Boundary terms in a cluster bound for the attractive Hubbard model on a chain with four-rings, pentagons and four sites per cell at n = 1

Spin-½ electrons move on an infinite one-dimensional lattice with sites A, B, C and D in each cell. Each cell's bonds, with the far end's cell offset in brackets, are of five types:
  α: A–C
  β: B–D
  γ: C–D
  δ: A–A(1)
  ζ: A–B(1), B–A(1)
Coordination numbers are 5 for A, 3 for B, and 2 for C and D.

  H = −Σ_bonds t T_ij + Σ_sites U d_i,

with T_ij = Σ_σ (c†_iσ c_jσ + h.c.), n_i = n_i↑ + n_i↓ and d_i = n_i↑ n_i↓. Here t = 1 and U = −8. There is n = 1 electron per site, and e is the ground-state energy per site.

Take the clusters I = A0 B0 C0 D0 and II = A0 A1 B1 A2, with sites numbered 1 to 4 in that order. Sites are named by position, so B1 is site B of cell 1. Which equalities between the means of equivalent operators raise their lower bound on e most, once the weights of H's own terms are optimized?

Bounds are rounded outwards (lower ones down, upper ones up), and a tiny safety margin can shift even round values. Gaps and percentages come from the printed numbers.

Averaging a ground state over the lattice's symmetries keeps its energy and gives equivalent terms equal means. So if a cluster operator h has the same total coefficient, for each type of term, as one cell of H − μ Σ n_i, then 4e − 4μ = ⟨h⟩, which is at least the lowest level λ of h over all sectors of particle number and Sᶻ. Each bound has its own best μ, and a cluster's means refer to a mixture of the lowest states of h with the right density. Cluster I has the bonds α 13, β 24, γ 34. Cluster II has the bonds δ 12 24, ζ 13 34. Equal weights on all their symmetric copies give
  h on I = −(T_13 + T_24 + T_34) − 2 d_1 − 4 d_2 − 8(d_3 + d_4) − μ[0.25 n_1 + 0.5 n_2 + (n_3 + n_4)],
  h on II = −0.5(T_12 + T_24) − (T_13 + T_34) − 2(d_1 + d_2 + d_4) − 4 d_3 − μ[0.25(n_1 + n_2 + n_4) + 0.5 n_3],
and, adding the two λ, e ≥ −4.8248 at μ ≈ −4.00. The largest sector has 36 states. Some of the means that should agree are (uncertified)
  d_1 in I 0.442, d_1 in II 0.412, d_2 in II 0.455;
  d_2 in I 0.456, d_3 in II 0.384.
The optimized weights, at μ = −4.26, round to
  h on I = −T_13 − T_24 − T_34 − 1.33 d_1 − 1.6 d_2 − 8 d_3 − 8 d_4 + 0.93 n_1 + 1.06 n_2 + 4.26 n_3 + 4.26 n_4.
  h on II = −(T_12 + T_24)/2 − 2(T_13 + T_34)/2 − 6.61(d_1 + d_4)/2 − 0.06 d_2 − 6.4 d_3 + 3.3(n_1 + n_4)/2 + 0.03 n_2 + 3.2 n_3.
With 0, 1, 2, … electrons the lowest levels are about 0.00, 0.60, −0.54, 0.09, −0.608, 0.61, 0.51, 2.16, 2.09 on I; 0.00, −0.33, −1.32, −1.28, −1.521, −1.29, −1.33, −0.33, −0.01 on II. The proved minima give e ≥ [−0.6084 − 1.5213 − 4.26 × 4]/4 ≥ −4.7925. Keeping more decimals of the minima gives −4.7924.

Upper bounds come from trial states. Uncorrelated sites, filled at random so as to minimize just the on-site terms, have energy −4. A BCS state (on-site pair amplitudes up to 0.47) gives e ≤ −4.3580. Matrix-product states of bond dimension 16, 40 and 100 give e ≤ −4.3804, −4.4108 and −4.4248. A gap is the distance from a lower bound to −4.4248, relative to the energy −4 + 4.4248 = 0.4248 gained over the uncorrelated sites.

If operators F and G are equivalent in the lattice, a multiple of F − G may be added to h, and the best one forces ⟨F⟩ = ⟨G⟩. Below, operators are averaged over the permutations generated by (1 4) in II. We write P_ij = c†_i↑ c†_i↓ c_j↓ c_j↑ + h.c., X_ij = Σ_σ (c†_iσ c_jσ + h.c.) n_i,−σ and Y_ij = Σ_σ (c†_iσ c_jσ + h.c.)(n_i,−σ − n_j,−σ)². For the five types of operator whose means disagree most, among simple ones on up to three orbitals, imposing just the most violated relation gives
  n_2 n_3 in II − n_1 n_2 in I, with mean 0.406: e ≥ −4.7818;
  T_23 in II − T_12 in I, with mean 0.375: e ≥ −4.7828;
  Y_23 in II − Y_12 in I, with mean 0.265: e ≥ −4.7860;
  n_2 d_3 in II − n_1 d_2 in I, with mean 0.203: e ≥ −4.7821;
  n_3 d_2 in II − n_2 d_1 in I, with mean 0.204: e ≥ −4.7823.
Each step below makes such trials and keeps the best, reoptimizing all coefficients. An arrow is a translation, and ~ another symmetry.
step | F | G | their sites | ⟨F⟩, ⟨G⟩ before | both after | lower bound | its rise as a share of the starting gap
1 | n_2 n_3 in II | n_1 n_2 in I | A1 B1 → A0 B0 | 1.243, 0.837 | 1.047 | −4.7818 | 2.9%
2 | P_23 in II | P_12 in I | A1 B1 → A0 B0 | 0.340, 0.112 | 0.224 | −4.7669 | 4.1%
3 | T_23 in II | T_12 in I | A1 B1 → A0 B0 | 0.000, −0.377 | −0.198 | −4.7590 | 2.1%
4 | X_12 in I | X_23 in II | A0 B0 → A1 B1 | −0.102, −0.234 | −0.135 | −4.7496 | 2.6%
5 | X_21 in I | X_32 in II | B0 A0 → B1 A1 | −0.044, −0.197 | −0.133 | −4.7287 | 5.7%
6 | Y_12 in I | Y_23 in II | A0 B0 → A1 B1 | −0.092, −0.126 | −0.121 | −4.7278 | 0.2%
7 | X_21 in II | X_12 in II | A1 A0 ~ A0 A1 | 0.285, 0.255 | 0.274 | −4.7263 | 0.4%
8 | n_3 d_2 in II | n_2 d_1 in I | B1 A1 → B0 A0 | 0.504, 0.497 | 0.497 | −4.7261 | 0.1%

At step 2 the largest mismatch, 0.332 between T_23 in II and T_12 in I, would have gained 0.0077, against 0.0149 for the one kept.

Optimizing the weights of H's terms imposes 6 relations and gives −4.7924. Whole families, with S_i the spin at i, add to that:
family | more relations | lower bound | share of that gap closed
+ n_i n_j | 1 | −4.7818 | 2.9%
+ n_i d_j | 3 | −4.7819 | 2.9%
+ T_ij | 1 | −4.7828 | 2.6%
+ d_i d_j | 1 | −4.7834 | 2.4%
+ Y_ij | 1 | −4.7860 | 1.7%
+ X_ij | 3 | −4.7911 | 0.4%
+ P_ij | 1 | −4.7915 | 0.2%
+ S_i·S_j | 1 | −4.7921 | 0.1%
+ the families on up to two orbitals together | 12 | −4.7257 | 18%
The single families' largest mismatches at the optimized weights are n_2 n_3 in II 1.243 against n_1 n_2 in I 0.837; n_2 d_3 in II 0.555 against n_1 d_2 in I 0.352; T_23 in II −0.0003 against T_12 in I −0.376; d_2 d_3 in II 0.245 against d_1 d_2 in I 0.148; Y_23 in II −0.0002 against Y_12 in I −0.266; X_32 in II −0.117 against X_21 in I −0.188; P_23 in II 0.243 against P_12 in I 0.163; S_2·S_3 in II −0.007 against S_1·S_2 in I −0.010.
The last row took 0.2 s from a warm start, and the eight chosen relations reach 99.4% of its gain over their starting point.

The gap 0.3009 of the best bound splits among the terms of H by the difference of their uncertified means:
term | coefficient per site | mean in the bound | in the best trial state | part of the gap
d_i on A | −2 | 0.4788 | 0.4753 | 0.0070
d_i on B | −2 | 0.4694 | 0.4086 | 0.1216
d_i on C | −2 | 0.3938 | 0.4245 | −0.0614
d_i on D | −2 | 0.3829 | 0.5064 | −0.2470
T_ij on α bonds | −0.25 | 1.2457 | 0.5463 | 0.1749
T_ij on β bonds | −0.25 | 1.3312 | 0.6042 | 0.1818
T_ij on γ bonds | −0.25 | 0.3358 | 0.6710 | −0.0838
T_ij on δ bonds | −0.25 | 0.5060 | 0.4055 | 0.0251
T_ij on ζ bonds | −0.5 | 0.8426 | 0.4772 | 0.1827

Result: −4.7257 ≤ e ≤ −4.4248, a gap of 71%. The lower bound comes from adding the families on up to two orbitals together, by a separate certificate that is not shown. The best mean-field energy found, −4.3580, is too high by 0.0668 to 0.3677.